Temple and Lehmann bounds for a sum of two powers in two dimensions, |m| = 1

In the continuum in two dimensions, H = −∇² + V(r) (ħ = 1, mass ½), with V(r) = √r − 1/√r. Bound the lowest level E with |m| = 1, using N-term polynomials in r times r^(3/2) e^(−0.8r) or in r² times r^(3/2) e^(−0.15r²) as reduced radial functions. Errors are relative to the kinetic energy.

Bounds are rounded outwards (lower ones down, upper ones up), and Temple's parameter ρ is rounded down. Errors and the gap come from the printed numbers.

Temple's bound, E ≥ ⟨H⟩ − σ²/(ρ − ⟨H⟩) with σ² = ⟨H²⟩ − ⟨H⟩², follows from (H − E)(H − ρ) ≥ 0. It needs a ρ above ⟨H⟩ and no higher than the rest of this sector's spectrum. Interval arithmetic shows V + 0.75/r² ≥ 2.5477 + 0.01733004/sinh²(0.23r) − 2.23557516 sech²(0.23r). That Pöschl–Teller potential, a constant plus α²s(s − 1)/sinh²(αr) − α²b(b + 1) sech²(αr) with α = 0.23, s = 1.26 and b = 6.02, adds −α²(b − s − 2n)² to that constant for n nodes. It therefore has its second level at 2.5477 − (0.23·2.76)² ≈ 2.1447, so take ρ = 2.14. For reference, node counting gives 1.43310140 < E < 1.43310141, with a kinetic energy near 0.558. The tables give the N-term Ritz upper bound, that state's variance and Temple bound, and Lehmann's lower bound. Brackets give errors from the middle of the node count's interval.

For u = r^(3/2) e^(−0.8r), Hu/u = 2.4/r − 1/√r − 0.64 + √r. ⟨1/r⟩ = 8/15 ≈ 0.533333, ⟨1/√r⟩ = √10 √π/8 ≈ 0.700624 and ⟨√r⟩ = 35√10 √π/128 ≈ 1.53261, so ⟨H⟩ ≈ 1.47199. The square is 5.76/r² − 4.8/r^(3/2) − 2.072/r + 6.08/√r − 1.5904 − 1.28√r + r, so ⟨H²⟩ ≈ 2.4576 − 2.1523 − 1.1051 + 4.2598 − 1.5904 − 1.9617 + 2.5000 ≈ 2.4079 and σ² ≈ 0.2411. Temple subtracts 0.2411/0.6680 ≈ 0.3609.
With u normalized and ru added, the matrices of 1, H and H² are S ≈ [[1, 2.5], [2.5, 7.8125]], H ≈ [[1.47199, 3.57786], [3.57786, 12.5068]] and G ≈ [[2.40786, 4.8249], [4.8249, 21.2341]]. From the unrounded entries, Ritz's equation is λ² − 3.91514λ + 3.58961 ≈ 0. Lehmann's bound, the best Temple bound in the span, is the root below ρ of det(G − ρH − λ(H − ρS)), here λ² − 9.83958λ + 11.9754 ≈ 0.
N | Ritz | its σ² | its Temple bound | Lehmann
1 | 1.472 (7.0%) | 0.241 | 1.111 (58%) | 1.111 (58%)
2 | 1.4652 (5.8%) | 0.140 | 1.257 (32%) | 1.422 (2.0%)
3 | 1.4364 (0.59%) | 0.00711 | 1.4262 (1.2%) | 1.4316 (0.27%)
4 | 1.43340 (0.054%) | 0.00427 | 1.4273 (1.0%) | 1.4319 (0.22%)
6 | 1.433144 (0.0076%) | 0.000239 | 1.43280 (0.054%) | 1.43298 (0.022%)
8 | 1.4331033 (0.00034%) | 0.0000848 | 1.43298 (0.022%) | 1.433067 (0.0062%)
At N = 8 (80 ms), the Ritz state's innermost 1% of probability carries 91% of σ², and its outermost 1% carries 1%. The node count's ρ = 2.191 would take Lehmann's bound to 1.433085 (0.0029%).

For u = r^(3/2) e^(−0.15r²), Hu/u = −1/√r + 1.2 + √r − 0.09r². ⟨1/√r⟩ ≈ 0.680182, ⟨√r⟩ ≈ 1.53091 and ⟨r²⟩ = 20/3 ≈ 6.66667, so ⟨H⟩ ≈ 1.45073. The square is 1/r − 2.4/√r − 0.56 + 2.4√r + r + 0.18r^(3/2) − 0.216r² − 0.18r^(5/2) + 0.0081r⁴, so ⟨H²⟩ ≈ 0.48541 − 1.63244 − 0.56000 + 3.67419 + 2.42703 + 0.71419 − 1.44000 − 2.06673 + 0.54000 ≈ 2.14165 and σ² ≈ 0.03703. Temple subtracts 0.03703/0.6893 ≈ 0.05372.
Adding r²u gives S ≈ [[1, 6.66667], [6.66667, 66.6667]], H ≈ [[1.45073, 9.51412], [9.51412, 114.683]] and G ≈ [[2.14165, 13.7211], [13.7211, 213.752]]. From the unrounded entries, Ritz's equation is λ² − 3.80444λ + 3.41348 ≈ 0. Lehmann's is λ² − 4.34520λ + 4.11865 ≈ 0.
N | Ritz | its σ² | its Temple bound | Lehmann
1 | 1.451 (3.2%) | 0.0370 | 1.397 (6.5%) | 1.397 (6.5%)
2 | 1.450 (3.0%) | 0.0367 | 1.396 (6.6%) | 1.397 (6.5%)
3 | 1.4353 (0.39%) | 0.0116 | 1.418 (2.7%) | 1.420 (2.3%)
4 | 1.43501 (0.34%) | 0.0106 | 1.419 (2.5%) | 1.421 (2.2%)
6 | 1.43365 (0.098%) | 0.00515 | 1.4263 (1.2%) | 1.4270 (1.1%)
8 | 1.433336 (0.042%) | 0.003135 | 1.4288 (0.77%) | 1.4292 (0.70%)
At N = 8 (0.1 s), the Ritz state's innermost 1% of probability carries 63% of σ², and its outermost 1% carries 4%.

With ρ = 2.14, the tables give at best 1.433067 ≤ E ≤ 1.4331033, a gap of 0.0065%.